Two equal rooms joined by one door

The hard box 0 < x < 4, 0 < y < 4 has a thin hard wall at x = 2, open for 0 < y < 1. Bound the lowest levels of the continuum −∇².

Bounds, including those on the lowest level's shift, are rounded outwards (lower ones down, upper ones up). Gaps and the shift come from the printed numbers.

Without the wall, the first levels are π²/8 = 1.234 and 5π²/16 = 3.084251. With the door shut, the first is 5π²/16 = 3.084251. At energy E, the mode sin qy with q = mπ/4 has κ = √(q² − E), and with unit value at the wall and zero at both ends, its slope drops there by D = 2κ coth 2κ.

Weinstein's method lowers the levels by relaxing ψ = 0 on the wall to the single condition ∫gψ dy = 0. Take g = 3 on (1, 1.25) and 1 on (1.25, 4), so that G = ∫g sin qy dy = [3 cos(q) − 2 cos(5q/4) − cos(4q)]/q. At E = 2.82:

m | κ | D | G | G²/D ≤
1 | 1.4843i | −16.99 | 2.5594 | −0.3855
2 | 0.5938i | 0.4787 | −0.1494 | 0.0467
3 | 1.65277 | 3.314 | 0.3566 | 0.0384
4 | 2.655 | 5.310 | −0.823 | 0.1276
5 | 3.550 | 7.100 | −0.385 | 0.0209
6 | 4.403 | 8.806 | −0.604 | 0.0415
7 | 5.235 | 10.47 | 0.265 | 0.0068
8 | 6.055 | 12.11 | 0.318 | 0.0084
9 | 6.866 | 13.73 | 0.677 | 0.0334
10 | 7.672 | 15.34 | 0.108 | 0.0008

The later terms add at most 0.0502, for a total of at most −0.0108. A negative total means that the constraint removes the one level below E, so λ₁ ≥ 2.82. From above, let ψ solve −∇²ψ = Eψ in each room. Across the door it is piecewise linear, with 0 at the ends and 1 at 0.5. Its transform is F = [4 sin(q/2) − 2 sin(q)]/q². At E = 3.03:

m | κ | D | F | F²D ≤
1 | 1.5534316i | −89.42 | 0.1889 | −3.190
2 | 0.75007i | 0.1062 | 0.336 | 0.012
3 | 1.588 | 3.187 | 0.411 | 0.539
4 | 2.6153 | 5.231 | 0.4053 | 0.860
5 | 3.520 | 7.040 | 0.3313 | 0.773
6 | 4.3791 | 8.7582 | 0.21743 | 0.415
7 | 5.215 | 10.430 | 0.09743 | 0.100
9 | 6.851 | 13.70 | −0.059 | 0.048
10 | 7.659 | 15.32 | −0.078 | 0.094
11 | 8.462 | 16.92 | −0.0685 | 0.080

The modes that the table skips have F = 0. The later terms add at most 0.121, for a total of at most −0.148. This has the sign of ∫|∇ψ|² − Eψ², so λ₁ ≤ 3.03. With several functions of each kind the sums become matrices, whose negative eigenvalues count the levels. The first row below starts afresh, with a constant g on each piece of wall and a single hat function in each door, and later rows subdivide these, most finely near the wall's tips. Levels that the first row already fixes to within 0.05% are left out.

functions g, ψ | λ₁ | λ₃ | λ₅ | λ₁'s gap/shift | time
1, 1 | 2.58 to 3.03 | 3.46 to 4.75 | 6.16 to 7.64 | 499% | 80 ms
4, 2 | 2.956 to 3.008 | 4.54 to 4.70 | 7.41 to 7.56 | 58% | 90 ms
8, 5 | 2.9882 to 2.9971 | 4.636 to 4.669 | 7.457 to 7.516 | 9.9% | 0.1 s
16, 12 | 2.99331 to 2.99411 | 4.658 to 4.662 | 7.498 to 7.504 | 0.89% | 0.2 s

The shift of λ₁ from the shut room is 0.09014 to 0.09095, and the table divides by the first. This shift is also the splitting from the lowest odd state, since that ignores the door.